⁷⁷Sr in the p3/2–f5/2–p1/2 shell model with a surface delta force, spin 1/2

⁷⁷Sr is modelled as ten protons and eleven neutrons outside an inert ⁵⁶Ni core, in the finite basis of the orbits 1p3/2, 0f5/2 and 1p1/2 at ε = 0, 0.8 and 1.1 MeV. They interact only through the surface delta force −4πA δ(Ω₁₂), with all radial integrals set to 1 and A = 0.25 MeV. Bound E, the lowest of the 19 levels with spin I = 1/2.

Bounds are rounded outwards (lower ones down, upper ones up). Gaps come from the printed numbers, and each set of other percentages is rounded to sum to 100%, counting any unlisted rest.

Diagonal elements of the interaction V, in MeV:
p3/2–p3/2, J = 0…3: −0.50, −0.30, −0.10, −0.30
p3/2–f5/2, J = 1…4: −0.90, −0.36, −0.19, −0.36 (T = 0) and 0, −0.09, 0, −0.29 (T = 1)
p3/2–p1/2, J = 1, 2: −0.50, −0.30 (T = 0) and 0, −0.20 (T = 1)
f5/2–f5/2, J = 0…5: −0.75, −0.41, −0.17, −0.23, −0.07, −0.36
f5/2–p1/2, J = 2, 3: −0.20, −0.50 (T = 0) and −0.30, 0 (T = 1)
p1/2–p1/2, J = 0, 1: −0.25, −0.25
Between J = 0 pairs in p3/2, f5/2, p1/2, V ≈ [−0.50, −0.61, −0.35; −0.61, −0.75, −0.43; −0.35, −0.43, −0.25].

Average over all determinants of protons (p3/2)⁴ (f5/2)⁶, neutrons (p3/2)⁴ (f5/2)⁶ (p1/2)¹. Pair counts times means of the unrounded V, isospin 0 then 1, are 10·(−0.300) + 18·(−0.167) for p3/2–p3/2, 24·(−0.375) + 72·(−0.125) for p3/2–f5/2, 2·(−0.375) + 6·(−0.125) for p3/2–p1/2, 21·(−0.321) + 45·(−0.150) for f5/2–f5/2 and 3·(−0.375) + 9·(−0.125) for f5/2–p1/2. With Σε = 10.7, this centroid, taken without regard to spin, is −30.55.

H is the sum over 210 pairs of V + (ε₁ + ε₂)/20, whose lowest eigenvalues, with their (J, T), are at least −1.443 (0, 1), −1.443 (1, 0), −0.816 (1, 0), −0.800 (2, 0) and −0.793 (2, 1). So E ≥ 210·(−1.443) ≥ −303.03. By Sasaki's bound one pair state holds at most (21 − 1)/2 = 10 pairs, so filling the multiplets gives E ≥ 30·(−1.443) + 30·(−1.443) + 30·(−0.816) + 50·(−0.800) + 70·(−0.793) ≥ −206.57.

Minimizing ⟨H⟩ over two-body density matrices that obey necessary conditions gives a lower bound. Coupled to good angular momentum, the matrix has 63 entries, with ⟨I²⟩ = 3/4 and ⟨T²⟩ ≥ 3/4. D, Q and G require ⟨O†O⟩ ≥ 0 for O = aa, a†a† and a†a, and T1 and T2 require ⟨O†O + OO†⟩ ≥ 0 for a†a†a† and a†a†a, in blocks labelled by the rank and isospin of O. Where a row's optimum clearly violates a block not yet imposed, one is named.
conditions | blocks, largest size | E ≥ | gap | violated eigenvalue | time
D | 10, 5 | −193.72 | 11153% | G(1, 0): −20 | 60 ms
DQ | 20, 5 | −32.49 | 34% | G(2, 0): −0.11 | 0.1 s
DG | 22, 8 | −34.18 | 150% | Q(2, 0): −0.13 | 0.2 s
DQG | 32, 8 | −32.16 | 11% | T2(3/2, 1/2): −0.028 | 0.2 s
+T1 | 45, 22 | −32.16 | 11% | T2(3/2, 1/2): −0.028 | 0.4 s
+T2 | 60, 66 | −32.12 | 8.3% | – | 2 s
From above, diagonalization (128 states, 0.1 s) gives −32.00. So −32.12 ≤ E ≤ −32.00 MeV, with the lower bound from the +T2 row, whose own certificate isn't printed. Gaps to that upper bound are shares of 1.45 MeV, the trial state's gain below the centroid.

In the trial state, the DQG certificate's squares make up its gap of 0.16 MeV (G 89%, Q 11%). Of its 12 G blocks, these matter most. Listed, from unrounded values, are the lowest eigenvalue at the DQ optimum, the MeV lost if the block is dropped, its squares' value in the trial state, and the main transitions in its leading square.
block | eigenvalue | loss | value | transitions
(1, 0) | −0.03 | 0.17 | 0.02 | 49% p3/2→p3/2, 37% f5/2→f5/2, 10% f5/2→p3/2
(2, 0) | −0.11 | 0.028 | 0.11 | 40% p1/2→p3/2, 35% p1/2→f5/2, 18% f5/2→p1/2

The orbits' occupations (uncertified), and the number of pairs in the fullest J = 0 isotriplet:
optimum | p3/2 | f5/2 | p1/2 | pairs
DQ | 7.57 | 10.49 | 2.93 | 3.61
DQG | 7.66 | 10.51 | 2.82 | 3.54
+T1 | 7.66 | 10.51 | 2.82 | 3.54
+T2 | 7.66 | 10.52 | 2.82 | 3.40
diagonalization | 7.67 | 10.76 | 2.57 | 2.94

The lowest level of each of these spins, with the same H, has these two lower bounds and upper bound:
I | DQG | +T2 | E ≤
1/2 | −32.16 | −32.12 | −32.00
3/2 | −32.12 | −32.07 | −31.41
5/2 | −31.95 | −31.89 | −31.65
7/2 | −31.64 | −31.55 | −30.40
9/2 | −31.16 | −31.07 | −30.72
11/2 | −30.52 | −30.44 | −29.91
13/2 | −29.63 | −29.63 | −29.62
These figures can't order I = 3/2 against I = 1/2. Above the I = 1/2 level, I = 5/2 lies at 0.11 to 0.47, I = 9/2 lies at 0.93 to 1.40 and I = 7/2 lies at 0.45 to 1.72 MeV, and I = 11/2 and 13/2 lie above it too.